Ising model on the pyrochlore lattice, with J₁, J₂, J₃, W₁, W₂ and h

The infinite pyrochlore lattice has sites (0,0,0), (1,1,0), (1,0,1), (0,1,1), repeated with periods (2,2,0), (2,0,2) and (0,2,2), with metric R² = x² + y² + z². Each site has a spin σ = ±1, and H = Σ J σᵢσⱼ + Σ W σᵢσⱼσₖ − Σ h σᵢ, counting each pair once, with couplings labelled by symmetry class. W₁ acts on every image of the equilateral triangle (0,0,0), (1,1,0), (1,0,1) (2 per site). W₂ acts on every image of the triangle (−1,−1,0), (0,0,0), (1,0,1) (6 per site).

class | R² | example | pairs per site
1 | 2 | (0,0,0) to (1,1,0) | 3
2 | 6 | (0,0,0) to (2,−1,1) | 6
3 | 8 | (0,0,0) to (−2,2,0), no site at its midpoint | 3

Bound the ground-state energy per site, E₀, for (J₁, J₂, J₃, W₁, W₂, h) = (6, 1, 4, 1, −1, 33), (10, −7, 1, −1, −1, 2), (6, 1, 2, 1, 1, 31), (6, 1, 1, −3, 1, 21) and (4, 2, 1, 2, −1, 17).

With spatial averages M = ⟨σ⟩, C = ⟨σᵢσⱼ⟩ and T = ⟨σᵢσⱼσₖ⟩, the energy per site is E = 3J₁C₁ + 6J₂C₂ + 3J₃C₃ + 2W₁T₁ + 6W₂T₂ − hM. An inequality that holds in every state of a small cluster can be averaged over all the cluster's symmetry images. That makes it a linear constraint on these moments in any configuration, periodic or not. Below, a, b, c, … are the values on a cluster's sites, in order, and brackets give the classes of their pairs. Each step adds a constraint that the last optimum violates, and minimizes E again. The steps were picked from a wider search, with the final certificate known.

For (6, 1, 4, 1, −1, 33), E = −33M + 18C₁ + 6C₂ + 12C₃ + 2T₁ − 6T₂. Term by term, E ≥ −77 at the moments (M, C₁, C₂, C₃, T₁, T₂) = (1, −1, −1, −1, −1, 1).
On the pair a (0,0,0), b (−2,2,0) [in class 3], L₁ = ⟨(1−a)(1−b)⟩ = 1 − 2M + C₃ ≥ 0. It was −2 at the last optimum; now linear programming gives E ≥ −53 at (1, −1, −1, 1, −1, 1).
On (0,0,0), (2,−1,1) [in class 2], L₂ = ⟨(1−a)(1−b)⟩ = 1 − 2M + C₂ ≥ 0. It was −2; now E ≥ −44 at (0, −1, −1, −1, −1, 1).
On the equilateral triangle a (0,0,0), b (1,1,0), c (1,0,1) [all pairs in class 1], ⟨(a+b+c)²⟩ = 3 + 6C₁ ≥ 1, as the sum is odd, so L₃ = 1 + 3C₁ ≥ 0. It was −2; now E ≥ −32 at (0, −1/3, −1, −1, −1, 1).
On (0,0,0), (−2,2,0), (−2,0,2) [all pairs in class 3], (a+b+c)² ≥ 1 gives L₄ = 1 + 3C₃ ≥ 0. It was −2; now E ≥ −31 at (1/3, −1/3, −1/3, −1/3, −1, 1).
On (−1,−1,0), (0,0,0), (1,0,1) [ab, bc in class 1; ac in 2; abc in T₂], L₅ = ⟨(1−a)(1−b)(1−c)⟩ = 1 − 3M + 2C₁ + C₂ − T₂ ≥ 0. It was −2; now E ≥ −19 at (1/3, −1/3, −1/3, −1/3, −1, −1).
On the regular tetrahedron a (0,0,0), b (1,1,0), c (1,0,1), d (0,1,1) [all pairs in class 1], ⟨(a+b+c+d−1)²⟩ = 5 − 8M + 12C₁ ≥ 1, so L₆ = 1 − 2M + 3C₁ ≥ 0. It was −2/3; now E ≥ −53/3 at (1/3, −1/9, −1/3, −1/3, −1, −5/9).
On (0,0,0), (1,1,0), (1,0,1), add these lines, whose means follow the arrows:
  −(a + b + c) → −3M
  −(ab + ac + bc) → −3C₁
  3abc → 3T₁
Over 2³ states the least sum is −3, so L₇ = 1 − M − C₁ + T₁ ≥ 0. It was −2/9; now E ≥ −155/9 at (1/3, −1/9, −1/3, −1/3, −7/9, −5/9).
On the regular tetrahedron a (0,0,0), b (1,1,0), c (1,0,1), d (0,1,1), add:
  a + b + c + d → 4M
  2(ab + ac + ad + bc + bd + cd) → 12C₁
  3(abc + abd + acd + bcd) → 12T₁
Over 2⁴ states the least sum is −4, so L₈ = 1 + M + 3C₁ + 3T₁ ≥ 0. It was −4/3; now E ≥ −49/3 at (1/3, −1/9, −1/3, −1/3, −1/3, −5/9).
The certificate is E + 49/3 = (13/2)L₁ + (11/6)L₄ + 6L₅ + (4/3)L₆ + (2/3)L₈, in which no term is negative. From above, a search of periodic cells suggests σ = −1 only at (0,1,−3), (1,−1,−2), (3,1,−2), (3,0,−1), (1,2,−1), (4,3,−1), (0,−4,0), (1,−3,0), (0,0,0), (2,2,0), (−1,3,0), (1,5,0), (−1,−2,1), (2,−1,1), (−3,0,1), (5,0,1), (0,1,1), (0,5,1), (−1,1,2), (3,1,2), (−4,2,2), (5,3,2), (−2,4,2), (2,4,2), (1,−2,3), (−2,1,3), (1,2,3), (4,3,3), (−1,4,3), (3,−1,4), (0,0,4), (4,0,4), (4,4,4), (2,−1,5), (3,2,5), (2,3,5), with periods (6,6,0), (6,0,6), (0,6,6) (108-site cell). Per cell 180 of 324, 252 of 648 and 216 of 324 pairs are antiparallel, and the moments are (1/3, −1/9, 2/9, −1/3, −1/3, −8/81), so −49/3 ≤ E₀ ≤ −425/27. The gap, 6·(8/81) = 16/27, comes from L₅ = 8/81. The search did not close it.
Relative to the ordering energy (a uniformly random configuration’s energy minus this one’s), 425/27, the gap went 389%, 237%, 180%, 103%, 97%, 21%, 12%, 9.4%, 3.8%, and dropping one constraint widens it to 42% (L₁), 27% (L₄), 63% (L₅), 9.4% (L₆) or 9.4% (L₈). The simpler choice of σ = −1 only at (0,0,0), (1,1,0), (5,1,0), (2,2,0), (4,1,1), (3,0,3), (1,2,3), (0,1,5), with periods (4,2,−2), (4,−2,2), (2,4,2) (24-site cell) has moments (1/3, −1/9, 2/9, −2/9, −1/3, 0), so the certificate's nonzero terms are L₁ = 1/9 and L₄ = 1/3, and it lies (13/2)·(1/9) + (11/6)·(1/3) = 4/3 above the lower bound.

For (10, −7, 1, −1, −1, 2), E = −2M + 30C₁ − 42C₂ + 3C₃ − 2T₁ − 6T₂. With L₁ to L₈, E ≥ −61 at (0, −1/3, 1, −1/3, 1, 1).
On (0,0,0), (1,1,0), (2,−1,1) [ab in 1; ac, bc in 2], (a+b−c)² ≥ 1 gives L₉ = 1 + C₁ − 2C₂ ≥ 0. It was −4/3; now E ≥ −295/9 at (−1/9, −1/3, 1/3, −1/3, 1, 1).
On (0,0,0), (1,1,0), (1,0,1) [all pairs in class 1; abc in T₁], L₁₀ = ⟨(1−a)(1−b)(1−c)⟩ = 1 − 3M + 3C₁ − T₁ ≥ 0. It was −2/3; now E ≥ −97/3 at (−1/3, −1/3, 1/3, −1/3, 1, 1).
On (−1,−1,0), (0,0,0), (1,0,1) [ac in class 2; abc in T₂], ⟨(1−a)(1+b)(1+c) + (1+a)(1+b)(1−c)⟩ = 2 + 2M − 2C₂ − 2T₂, so L₁₁ = 1 + M − C₂ − T₂ ≥ 0. It was −2/3; now E ≥ −29 at (0, −1/3, 1/3, −1/3, 0, 2/3).
On the tetrahedron a (−1,−1,0), b (0,0,0), c (1,0,1), d (0,1,1) [cd in 1; ac, ad in 2; abc, abd in T₂; bcd in T₁], ⟨(1−a)(1+b)(1+c)(1+d) + (1+a)(1+b)(1−c)(1−d)⟩ = 2 + 2M + 2C₁ − 4C₂ + 2T₁ − 4T₂, so L₁₂ = 1 + M + C₁ − 2C₂ + T₁ − 2T₂ ≥ 0. It was −4/3; now E ≥ −85/3 at (−1/3, −1/3, 1/3, −1/3, 1, 1/3).
On the sites of L₈, add:
  −(a + b + c + d) → −4M
  2(ab + ac + ad + bc + bd + cd) → 12C₁
  −3(abc + abd + acd + bcd) → −12T₁
Over 2⁴ states the least sum is −4, so L₁₃ = 1 − M + 3C₁ − 3T₁ ≥ 0. It was −8/3; now E ≥ −25 at (0, −1/3, 1/3, −1/3, 0, 0).
The certificate is E + 25 = (1/2)L₃ + L₄ + 18L₉ + (5/4)L₁₀ + 3L₁₂ + (5/4)L₁₃. Take σ = −1 only where 2x + y ≡ 0, 1 mod 4 (8-site cell). Per cell 16 of 24, 16 of 48 and 16 of 24 pairs are antiparallel, which matches the optimum, so E₀ = −25.
Relative to the ordering energy, 25, the gap went 144%, 31%, 29%, 16%, 13%, 0, and dropping one constraint reopens it to 8.0% (L₄), 96% (L₉), 0.89% (L₁₀), 16% (L₁₂) or 13% (L₁₃). Dropping just L₃ costs nothing. For general couplings the multipliers are (4J₁ + 4J₂ + 2W₁ + 6W₂ − h)/4 on L₃, J₃ on L₄, 3W₂ − 3J₂ on L₉, (2W₁ − 6W₂ + 3h)/8 on L₁₀, −3W₂ on L₁₂ and (−6W₁ − 6W₂ − h)/8 on L₁₃. Varying W₁ alone, the proof holds for −2 ≤ W₁ ≤ 2/3.

For (6, 1, 2, 1, 1, 31), E = −31M + 18C₁ + 6C₂ + 6C₃ + 2T₁ + 6T₂. With L₁ to L₁₃, E ≥ −23 at (1/3, −1/9, −1/3, −1/3, −1/3, −1).
On a (1,1,0), b (2,2,0), c (1,0,1), d (0,1,1), e (2,0,2), f (0,2,2) [ab, ac, ad, cd, ce, df in 1; ae, af, bc, bd, cf, de in 2; be, bf, ef in 3], ⟨(a+b+c+d+e+f−3)²⟩ = 15 − 36M + 12C₁ + 12C₂ + 6C₃ ≥ 1, so L₁₄ = 7 − 18M + 6C₁ + 6C₂ + 3C₃ ≥ 0. It was −8/3; now E ≥ −41/2 at (1/2, 0, 1/3, 0, −1/2, −1).
On a (1,1,0), b (2,2,0), c (1,0,1), d (0,1,1), e (2,0,2), f (0,2,2), add:
  −(a + c + d) − 6(b + e + f) → −21M
  −2(ab + ce + df) − 3(ac + ad + cd) → −15C₁
  ae + af + bc + bd + cf + de → 6C₂
  4(be + bf + ef) → 12C₃
  3acd → 3T₁
  3(abc + abd + ace + adf + cde + cdf) → 18T₂
Over 2⁶ states the least sum is −13, so L₁₅ = 13 − 21M − 15C₁ + 6C₂ + 12C₃ + 3T₁ + 18T₂ ≥ 0. It was −15; now E ≥ −31/2 at (1/2, 0, 0, 2/3, −1/2, −1/2).
The certificate is E + 31/2 = (73/12)L₆ + (1/8)L₇ + (7/24)L₈ + (2/3)L₁₄ + (1/3)L₁₅. Take σ = −1 only at (0,1,1), (1,4,1), with periods (2,0,2), (0,2,2), (2,2,−4) (8-site cell). Per cell 12 of 24, 20 of 48 and 8 of 24 pairs are antiparallel, and the moments are (1/2, 0, 1/6, 1/3, −1/2, −1/3), so E₀ = −31/2.
Relative to the ordering energy, 31/2, the gap went 48%, 32%, 0, and dropping one constraint reopens it to 5.4% (L₈), 3.2% (L₁₄) or 32% (L₁₅). Dropping just L₆ or L₇ costs nothing. The simpler choice of σ = −1 only where x + y − z ≡ 2 mod 4 (4-site cell) has moments (1/2, 0, 0, 1, −1/2, −1/2), so the certificate's nonzero terms are L₁₄ = 1 and L₁₅ = 4, and it lies (2/3)·1 + (1/3)·4 = 2 above the lower bound.

For (6, 1, 1, −3, 1, 21), E = −21M + 18C₁ + 6C₂ + 3C₃ − 6T₁ + 6T₂. With L₁ to L₁₅, E ≥ −33/2 at (0, −1/3, −1, 1/2, 0, −1).
On a (2,1,−1), b (1,2,−1), c (0,0,0), d (1,1,0), e (2,2,0), f (1,0,1), g (0,1,1), add:
  2d − (a + b + c + e + f + g) → −4M
  ab + ae + be + cf + cg + fg → 6C₁
  ac + af + bc + bg + ef + eg → 6C₂
  −(abe + cfg) → −2T₁
  acd + adf + bcd + bdg + def + deg → 6T₂
Over 2⁷ states the least sum is −4, so L₁₆ = 2 − 2M + 3C₁ + 3C₂ − T₁ + 3T₂ ≥ 0. It was −5; now E ≥ −41/4 at (1/4, 0, −1/4, −1/3, 1/4, −1/6).
On a (1,1,0), b (2,2,0), c (1,0,1), d (2,0,2), e (0,2,2), add:
  −2(a + c) − 3(b + d) − 4e → −14M
  ab + cd → 2C₁
  2(ae + ce) + ad + bc → 6C₂
  2(bd + be + de) → 6C₃
  abc + acd → 2T₂
Over 2⁵ states the least sum is −6, so L₁₇ = 3 − 7M + C₁ + 3C₂ + 3C₃ + T₂ ≥ 0. It was −2/3; now E ≥ −10 at (1/5, −1/5, 0, −1/3, −1/5, −2/5).
The certificate is E + 10 = (3/8)L₄ + (75/16)L₁₀ + (1/16)L₁₅ + (3/2)L₁₆ + (3/8)L₁₇. Take σ = −1 only where 3x − z ≡ 0, 1, 3, 4 mod 10 (20-site cell). Per cell 32 of 60, 64 of 120 and 40 of 60 pairs are antiparallel, and the moments are (1/5, −1/15, −1/15, −1/3, 1/5, −1/3), so E₀ = −10.
Relative to the ordering energy, 10, the gap went 65%, 2.5%, 0, and dropping one constraint reopens it to 6.0% (L₄), 23% (L₁₀), 6.7% (L₁₅), 65% (L₁₆) or 2.5% (L₁₇). The simpler choice of σ = −1 only where z ≡ 0 mod 3 (12-site cell) has moments (1/3, 1/9, −1/3, 1/9, 1/3, −1/9), so the certificate's nonzero terms are L₄ = 4/3 and L₁₅ = 8/3, and it lies (3/8)·(4/3) + (1/16)·(8/3) = 2/3 above the lower bound.

For (4, 2, 1, 2, −1, 17), E = −17M + 12C₁ + 12C₂ + 3C₃ + 4T₁ − 6T₂. With L₁ to L₁₇, E ≥ −206/13 at (−1/13, 5/13, −1, −1/3, −9/13, 1).
On (2,2,0), (1,0,1), (3,1,2) [all pairs in class 2], (a+b+c)² ≥ 1 gives L₁₈ = 1 + 3C₂ ≥ 0. It was −2; now E ≥ −34/3 at (1/7, 5/21, −1/3, −1/3, −13/21, 5/7).
On the sites of L₅, L₁₉ = ⟨(1+a)(1−b)(1+c)⟩ = 1 + M − 2C₁ + C₂ − T₂ ≥ 0. It was −8/21; now E ≥ −56/5 at (1/5, 1/5, −1/3, −1/3, −3/5, 7/15).
On a (1,1,0), b (2,2,0), c (1,0,1), d (0,1,1), e (3,2,1), f (2,3,1), g (2,0,2), k (0,2,2), add:
  −(b + c + d + f + g + k) − 2a → −8M
  2ab + bf + cg + dk − ef → 4C₁
  3ag + 2(af + ak + eg + fk) + ae + bd + ck → 14C₂
  2(bg + bk + gk) → 6C₃
  acd + bef → 2T₁
  abe − (abd + acg + cdk) → −2T₂
Over 2⁸ states the least sum is −8, so L₂₀ = 4 − 4M + 2C₁ + 7C₂ + 3C₃ + T₁ − T₂ ≥ 0. It was −4/5; now E ≥ −52/5 at (1/5, 1/5, −1/3, −1/15, −3/5, 7/15).
The certificate is E + 52/5 = (91/20)L₅ + (3/5)L₇ + (4/5)L₈ + (9/20)L₁₉ + L₂₀. Take σ = −1 only where 3x − z ≡ 0, 1, 7, 8 mod 10 (20-site cell). Per cell 24 of 60, 80 of 120 and 32 of 60 pairs are antiparallel, which matches the optimum, so E₀ = −52/5.
Relative to the ordering energy, 52/5, the gap went 52%, 9.0%, 7.7%, 0, and dropping one constraint reopens it to 47% (L₅), 3.6% (L₇), 16% (L₈), 1.6% (L₁₉) or 7.7% (L₂₀). The simpler choice of σ = −1 only at (0,0,0), (1,1,0), (1,0,1), (0,1,1), (3,2,1), (3,1,2), (0,2,2), with periods (4,0,0), (0,4,0), (0,0,4) (16-site cell) has moments (1/8, 1/4, −1/4, −1/4, −5/8, 3/8), so the certificate's nonzero terms are L₅ = 1/2 and L₂₀ = 1/2, and it lies (91/20)·(1/2) + 1/2 = 111/40 above the lower bound.

The searches whose results were kept took 3 s.